A sum of squares for the transverse-field Ising model on a graph of eight sites and twelve bonds

Each site has a spin ½ with Pauli matrices X, Y, Z, and a string is a product of these. Enclose the lowest eigenvalue E₀ of
  (a) H = −Z₁Z₂ − Z₁Z₃ − Z₂Z₃ − Z₂Z₄ − Z₂Z₅ − Z₃Z₄ − Z₃Z₆ − Z₅Z₆ − Z₅Z₇ − Z₅Z₈ − Z₆Z₇ − Z₆Z₈ − X₁ − X₂ − X₃ − X₄ − X₅ − X₆ − X₇ − X₈
  (b) H = 2Z₁Z₂ + 2Z₁Z₃ + 2Z₂Z₃ + 2Z₂Z₄ + 2Z₂Z₅ + 2Z₃Z₄ + 2Z₃Z₆ + 2Z₅Z₆ + 2Z₅Z₇ + 2Z₅Z₈ + 2Z₆Z₇ + 2Z₆Z₈ − X₁ − X₂ − X₃ − X₄ − X₅ − X₆ − X₇ − X₈

Bounds are rounded outwards (lower ones down, upper ones up). Unless stated otherwise, percentages come from the rounded numbers as printed.

(a) Giving each term its own lowest eigenvalue, E₀ ≥ −20. The aim is to write the energy as a constant plus squares A†A, whose means cannot be negative. H is unchanged by the site permutations (1 7 4 8)(2 5)(3 6), (1 4) and (2 3)(5 6). Average the ground state over the group that these generate, and write ≃ between operators that then have equal means. Then H ≃ −8Z₁Z₂ − 2Z₂Z₃ − 2Z₂Z₅ − 4X₁ − 4X₂. In A†A, two strings with real coefficients leave a cross term only if they commute, and a relative factor i reverses that. Take
  A₁ = 9 − 2Z₂Z₅ − 6Z₅Z₈ − 4X₅ + 3iZ₆Y₈ − Z₃Z₅
    A₁†A₁ = 147 − 36Z₂Z₅ − 108Z₅Z₈ − 72X₅ − 18Z₃Z₅ + 24Z₂Z₈ + 4Z₂Z₃ − 36Z₅Z₆X₈ + 12Z₃Z₈ ≃ 147 − 36Z₂Z₅ − 108Z₁Z₂ − 72X₂ − 18Z₂Z₆ + 36Z₁Z₅ + 4Z₂Z₃ − 36X₁Z₂Z₃
  A₂ = 1 − 2Z₅Z₇ + 2iZ₅Y₇ − iZ₆Y₇ + Z₃Z₅
    A₂†A₂ = 11 − 4Z₅Z₇ + 2Z₃Z₅ − 8X₇ + 4Z₅Z₆X₇ − 4Z₃Z₇ − 4Z₅Z₆ ≃ 11 − 4Z₁Z₂ + 2Z₂Z₆ − 8X₁ + 4X₁Z₂Z₃ − 4Z₁Z₅ − 4Z₂Z₃
Let W = A₁†A₁ + 9A₂†A₂, and compare it with the energy term by term:
operator | coefficient in W | in 18H
Z₁Z₂ | −108 + 9·(−4) = −144 | −144
Z₂Z₃ | 4 + 9·(−4) = −32 | −36
Z₂Z₅ | −36 | −36
X₁ | 9·(−8) = −72 | −72
X₂ | −72 | −72
Z₂Z₆ | −18 + 9·2 = 0 | 0
Z₁Z₅ | 36 + 9·(−4) = 0 | 0
X₁Z₂Z₃ | −36 + 9·4 = 0 | 0
1 | 147 + 9·11 = 246 | 0
So 18H ≃ W − 246 − 4Z₂Z₃. As ⟨W⟩ ≥ 0 and no string's mean exceeds 1 in size, E₀ ≥ (−246 − 4)/18 = −125/9 ≥ −13.8889.

For an upper bound, take these blocks side by side (unnormalized, with Z = 1 on ↑):
  4|↑⟩ + |↓⟩ on site 1, with ⟨X₁⟩ = 8/17, ⟨Z₁⟩ = 15/17
  7|↑↑⟩ + |↑↓⟩ + |↓↑⟩ on sites 2 and 5, with ⟨X₂⟩ = ⟨X₅⟩ = 14/51, ⟨Z₂⟩ = ⟨Z₅⟩ = 49/51, ⟨Z₂Z₅⟩ = 47/51
  7|↑↑⟩ + 2|↑↓⟩ + |↓↑⟩ on sites 3 and 4, with ⟨X₃⟩ = 7/27, ⟨Z₃⟩ = 26/27, ⟨X₄⟩ = 14/27, ⟨Z₄⟩ = 23/27, ⟨Z₃Z₄⟩ = 22/27
  7|↑↑⟩ + 2|↑↓⟩ + |↓↑⟩ on sites 6 and 7, with ⟨X₆⟩ = 7/27, ⟨Z₆⟩ = 26/27, ⟨X₇⟩ = 14/27, ⟨Z₇⟩ = 23/27, ⟨Z₆Z₇⟩ = 22/27
  4|↑⟩ + |↓⟩ on site 8, with ⟨X₈⟩ = 8/17, ⟨Z₈⟩ = 15/17
A term's mean is the product of its parts' means in the blocks. This gives ⟨H⟩ = −(15/17)·(49/51) − (15/17)·(26/27) − (49/51)·(26/27) − (49/51)·(23/27) − 47/51 − 22/27 − (26/27)·(26/27) − (49/51)·(26/27) − (49/51)·(23/27) − (49/51)·(15/17) − 22/27 − (26/27)·(15/17) − 8/17 − 14/51 − 7/27 − 14/27 − 14/51 − 7/27 − 14/27 − 8/17 ≤ −13.4063.

Hence −13.8889 ≤ E₀ ≤ −13.4063, a gap of 3.6% of the trial energy's depth below the spectrum's mean (at 0). Numerically (uncertified) E₀ ≈ −13.4929, so the lower bound has 82% of the slack. Of the unrounded lower bound's slack in the ground state, in shares rounded to add up, the squares in turn hold 62%, 34%, and the leftover terms 4%.

(b) Term by term, E₀ ≥ −32. Average as before. Then H ≃ 16Z₁Z₂ + 4Z₂Z₃ + 4Z₂Z₅ − 4X₁ − 4X₂. Take
  A₁ = 4 + 3Z₃Z₆ − 3X₆ + iZ₅Y₆ + 2iY₆Z₈
    A₁†A₁ = 39 + 24Z₃Z₆ − 24X₆ + 6Z₃Z₅X₆ + 12Z₃X₆Z₈ + 6Z₅Z₆ + 12Z₆Z₈ + 4Z₅Z₈ ≃ 39 + 24Z₂Z₅ − 24X₂ + 6X₂Z₃Z₅ + 12Z₁X₂Z₅ + 6Z₂Z₃ + 16Z₁Z₂
  A₂ = 3 + 3Z₅Z₆ + 6Z₅Z₇ − iZ₂Y₅ − 2iZ₅Y₇
    A₂†A₂ = 59 + 18Z₅Z₆ + 36Z₅Z₇ + 36Z₆Z₇ − 6Z₂X₅Z₆ − 12Z₂X₅Z₇ − 24X₇ ≃ 59 + 18Z₂Z₃ + 72Z₁Z₂ − 6X₂Z₃Z₅ − 12Z₁X₂Z₅ − 24X₁
Let W = A₁†A₁ + A₂†A₂:
operator | in W | in 6H
Z₁Z₂ | 16 + 72 = 88 | 96
Z₂Z₃ | 6 + 18 = 24 | 24
Z₂Z₅ | 24 | 24
X₁ | −24 | −24
X₂ | −24 | −24
X₂Z₃Z₅ | 6 − 6 = 0 | 0
Z₁X₂Z₅ | 12 − 12 = 0 | 0
1 | 39 + 59 = 98 | 0
So 6H ≃ W − 98 + 8Z₁Z₂. Thus E₀ ≥ (−98 − 8)/6 = −53/3 ≥ −17.6667.

For an upper bound, take these blocks side by side:
  |↑↑↑⟩ + 7|↑↓↑⟩ + |↑↓↓⟩ + |↓↓↑⟩ on sites 1, 2 and 5, with ⟨X₁⟩ = ⟨X₂⟩ = ⟨X₅⟩ = 7/26, ⟨Z₁⟩ = ⟨Z₅⟩ = 25/26, ⟨Z₂⟩ = −25/26, ⟨Z₁Z₂⟩ = ⟨Z₂Z₅⟩ = −12/13
  |↑↑⟩ + 7|↓↑⟩ + |↓↓⟩ on sites 3 and 4, with ⟨X₃⟩ = ⟨X₄⟩ = 14/51, ⟨Z₃⟩ = −49/51, ⟨Z₄⟩ = 49/51, ⟨Z₃Z₄⟩ = −47/51
  |↑↑↓⟩ + |↑↓↑⟩ + 7|↑↓↓⟩ + |↓↓↓⟩ on sites 6, 7 and 8, with ⟨X₆⟩ = ⟨X₇⟩ = ⟨X₈⟩ = 7/26, ⟨Z₆⟩ = 25/26, ⟨Z₇⟩ = ⟨Z₈⟩ = −25/26, ⟨Z₆Z₇⟩ = ⟨Z₆Z₈⟩ = −12/13
This gives ⟨H⟩ = 2·(−12/13) + 2·(25/26)·(−49/51) + 2·(−25/26)·(−49/51) + 2·(−25/26)·(49/51) + 2·(−12/13) + 2·(−47/51) + 2·(−49/51)·(25/26) + 2·(25/26)·(25/26) + 2·(25/26)·(−25/26) + 2·(25/26)·(−25/26) + 2·(−12/13) + 2·(−12/13) − 7/26 − 7/26 − 14/51 − 14/51 − 7/26 − 7/26 − 7/26 − 7/26 ≤ −16.9365.

Hence −17.6667 ≤ E₀ ≤ −16.9365, a gap of 4.3% of the trial energy's depth below the spectrum's mean (at 0). Numerically E₀ ≈ −17.0251, so the lower bound has 88% of the slack. The squares hold 59%, 27%, and the leftover terms 14%.